Order of two Bloch levels at Γ in an orthorhombic lattice with space group Pba2

A particle in the infinite continuum has H = −∇² + V, with

V = 0.4 C₁ − 0.4 C₂ − 0.5 C₃ + 0.5 C₄
C₁ = cos z
C₂ = sin z
C₃ = cos x cos y
C₄ = sin 2x sin y sin z

The coordinates are the phases bᵢ·r of the cell's reciprocal basis, so ∇² = ∂x² + 1.5∂y² + 2∂z², with energies in units of ħ²b₁²/2m. Reciprocal vectors G = (h, j, l) have integer entries, and |G|² = h² + 1.5j² + 2l².

At Bloch vector k = (0, 0, 0), sector A is even under (x, y, z) → (−x, −y, z), and odd under (−x + π, y + π, z). Sector B is even under (−x + π, y + π, z), and odd under (−x, −y, z). Bound their lowest levels, E_A and E_B, and Δ = E_B − E_A.

Bounds are rounded outwards (lower ones down, upper ones up). Percentages and bounds on Δ come from the printed numbers.

Term by term V ≥ −(0.4×1 + 0.4×1 + 0.5×1 + 0.5×1) = −1.8, and subdividing the cell proves V ≥ v = −1.13.

Sector A has symmetrized waves of kinetic energy 1, 1.5, 2.5, …, of which eleven are needed.

function | kinetic energy t | mean square
f₁ = cos x | 1 | 1/2
f₂ = cos y | 1.5 | 1/2
f₃ = cos x cos z | 3 | 1/4
f₄ = cos x sin z | 3 | 1/4
f₅ = cos y cos z | 3.5 | 1/4
f₆ = cos y sin z | 3.5 | 1/4
f₇ = sin x sin y sin z | 4.5 | 1/8
f₈ = cos 2x cos y | 5.5 | 1/4
f₉ = cos x cos 2y | 7 | 1/4
f₁₀ = sin 2x sin 2y sin z | 12 | 1/8
f₁₁ = sin 3x sin y sin z | 12.5 | 1/8

C₁f₁ = f₃
C₂f₁ = f₄
C₃f₁ = (1/2) f₂ + (1/2) f₈
C₄f₁ = (1/2) f₇ + (1/2) f₁₁
Vf₁ = −0.25 f₂ + 0.4 f₃ − 0.4 f₄ + 0.25 f₇ − 0.25 f₈ + 0.25 f₁₁
C₁f₂ = f₅
C₂f₂ = f₆
C₃f₂ = (1/2) f₁ + (1/2) f₉
C₄f₂ = (1/2) f₁₀
Vf₂ = −0.25 f₁ + 0.4 f₅ − 0.4 f₆ − 0.25 f₉ + 0.25 f₁₀

So f₁ has energy θ = 1, and squared couplings (after normalization) w₂ = 0.25² = 0.0625, w₃ = 0.4²/2 = 0.08, w₄ = 0.4²/2 = 0.08, w₇ = 0.25²/4 = 0.015625, w₈ = 0.25²/2 = 0.03125 and w₁₁ = 0.25²/4 = 0.015625. Orthogonal to f₁ and f₂, H ≥ t + v ≥ 2.5 − 1.13 = 1.37. So E = 0.745 is a lower bound if the Schur complement of H − E on f₁ and f₂ is nonnegative. Each other function lowers that by at most the product of its couplings over t + v − E, which leaves 1/2 × [[a, b], [b, c]], with
a = 0.255 − 0.16/1.125 − 0.015625/2.625 − 0.03125/3.625 − 0.015625/10.625 ≥ 0.0967
c = 0.755 − 0.16/1.625 − 0.03125/5.125 − 0.015625/10.125 ≥ 0.6488
b = −0.25
As a > 0 and ac ≥ b², E_A ≥ 0.745. From above, f₁ + u f₂ has energy (1 − 0.5 u + 1.5 u²)/(1 + u²), and u = 0.41 gives E_A ≤ 0.897.

Sector B starts at t = 1, 2.5, 3, …, of which 13 are needed.

function | t | mean square
g₁ = sin x | 1 | 1/2
g₂ = cos x sin y | 2.5 | 1/4
g₃ = sin x sin z | 3 | 1/4
g₄ = sin x cos z | 3 | 1/4
g₅ = cos x sin y sin z | 4.5 | 1/8
g₆ = sin 2x cos y | 5.5 | 1/4
g₇ = sin 2x cos y sin z | 7.5 | 1/8
g₈ = sin x sin 2z | 9 | 1/4
g₉ = sin x cos 2z | 9 | 1/4
g₁₀ = cos 3x sin y | 10.5 | 1/4
g₁₁ = cos x sin y cos 2z | 10.5 | 1/8
g₁₂ = cos 3x sin y sin z | 12.5 | 1/8
g₁₃ = cos 3x sin y cos 2z | 18.5 | 1/8

C₁g₁ = g₄
C₂g₁ = g₃
C₃g₁ = (1/2) g₆
C₄g₁ = (1/2) g₅ − (1/2) g₁₂
Vg₁ = −0.4 g₃ + 0.4 g₄ + 0.25 g₅ − 0.25 g₆ − 0.25 g₁₂
C₁g₃ = (1/2) g₈
C₂g₃ = (1/2) g₁ − (1/2) g₉
C₃g₃ = (1/2) g₇
C₄g₃ = (1/4) g₂ − (1/4) g₁₀ − (1/4) g₁₁ + (1/4) g₁₃
Vg₃ = −0.2 g₁ + 0.125 g₂ − 0.25 g₇ + 0.2 g₈ + 0.2 g₉ − 0.125 g₁₀ − 0.125 g₁₁ + 0.125 g₁₃

Here θ = 1, and w₃ = 0.4²/2 = 0.08, w₄ = 0.4²/2 = 0.08, w₅ = 0.25²/4 = 0.015625, w₆ = 0.25²/2 = 0.03125 and w₁₂ = 0.25²/4 = 0.015625. Keeping g₁ and g₃, with E = 0.865 below 2.5 − 1.13:
a = 0.135 − 0.08/1.005 − 0.015625/2.505 − 0.03125/3.505 − 0.015625/10.505 ≥ 0.0387
c = 1.0675 − 0.0078125/0.505 − 0.015625/5.505 − 0.04/7.005 − (3/256)/8.505 − (1/256)/16.505 ≥ 1.0418
b = −0.2
As a > 0 and ac ≥ b², E_B ≥ 0.865. From above, g₁ + u g₃ has energy (1 − 0.4 u + 1.5 u²)/(1 + 0.5 u²), and u = 0.2 gives E_B ≤ 0.961.

So far −0.032 ≤ Δ ≤ 0.216, which leaves the order open. Now let P project on a sector's n functions of least kinetic energy, listed above or not. Ritz's upper bound ignores the rest. Schur's lower bound keeps the couplings to them, but lowers V to −1.13 among them. Aronszajn's lowers W = V + 1.13 ≥ 0 to WP(PWP)⁻¹PW, and also bounds the second level, which Temple's inequality needs.

sector | n | Ritz (upper) | Schur | Aronszajn | Temple | (upper − best lower)/splitting | time
A | 1 | 1.00 | 0.26 | 0.32 | no bound | 664% | 4 ms
A | 3 | 0.90 | 0.74 | 0.76 | 0.48 | 137% | 3 ms
A | 7 | 0.820 | 0.803 | 0.804 | 0.728 | 16% | 3 ms
A | 18 | 0.8088 | 0.8070 | 0.8070 | 0.7847 | 1.8% | 3 ms
A | 41 | 0.807216 | 0.807188 | 0.807188 | 0.806589 | 0.027% | 7 ms
A | 93 | 0.80719017 | 0.80719005 | 0.80719005 | 0.80718539 | 0.00012% | 20 ms
B | 1 | 1.00 | 0.82 | 0.84 | 0.39 | 156% | 2 ms
B | 4 | 0.923 | 0.905 | 0.905 | 0.876 | 18% | 2 ms
B | 9 | 0.9118 | 0.9092 | 0.9093 | 0.8969 | 2.4% | 2 ms
B | 22 | 0.9109 | 0.9094 | 0.9094 | 0.9003 | 1.5% | 3 ms
B | 50 | 0.9095539 | 0.9095522 | 0.9095522 | 0.9095296 | 0.0017% | 7 ms

Hence 0.10236203 ≤ Δ ≤ 0.10236385, and A is lower. Among all the levels at this k (uncertified), E_A is band 2 and E_B is band 3.

First-order perturbation theory gives Δ = 0, missing the splitting. Second order gives 1 − 0.0625/0.5 − 0.16/2 − 0.015625/3.5 − 0.03125/4.5 − 0.015625/11.5 ≈ 0.7822 for A, which is provably too low, by about 24% of |Δ|. For B it gives 1 − 0.16/2 − 0.015625/3.5 − 0.03125/4.5 − 0.015625/11.5 ≈ 0.9072, which is provably too low, by about 2.3% of |Δ|.

Against E_B ≈ 0.909552 (from a more precise calculation), at n = 9 the Ritz value, 0.911747, is 0.002195 too high and the Schur bound, 0.909277, is 0.000275 too low. The omitted part of the state has mean kinetic energy 10 and mean potential −0.1 (uncertified), where the bound assumes −1.13. Giving every omitted function the least of their kinetic energies, 7.5, makes the Schur bound 0.907734, which multiplies its error by 6.6. Using the floor −1.8 instead makes the Schur bound 0.909056, which multiplies its error by 1.8.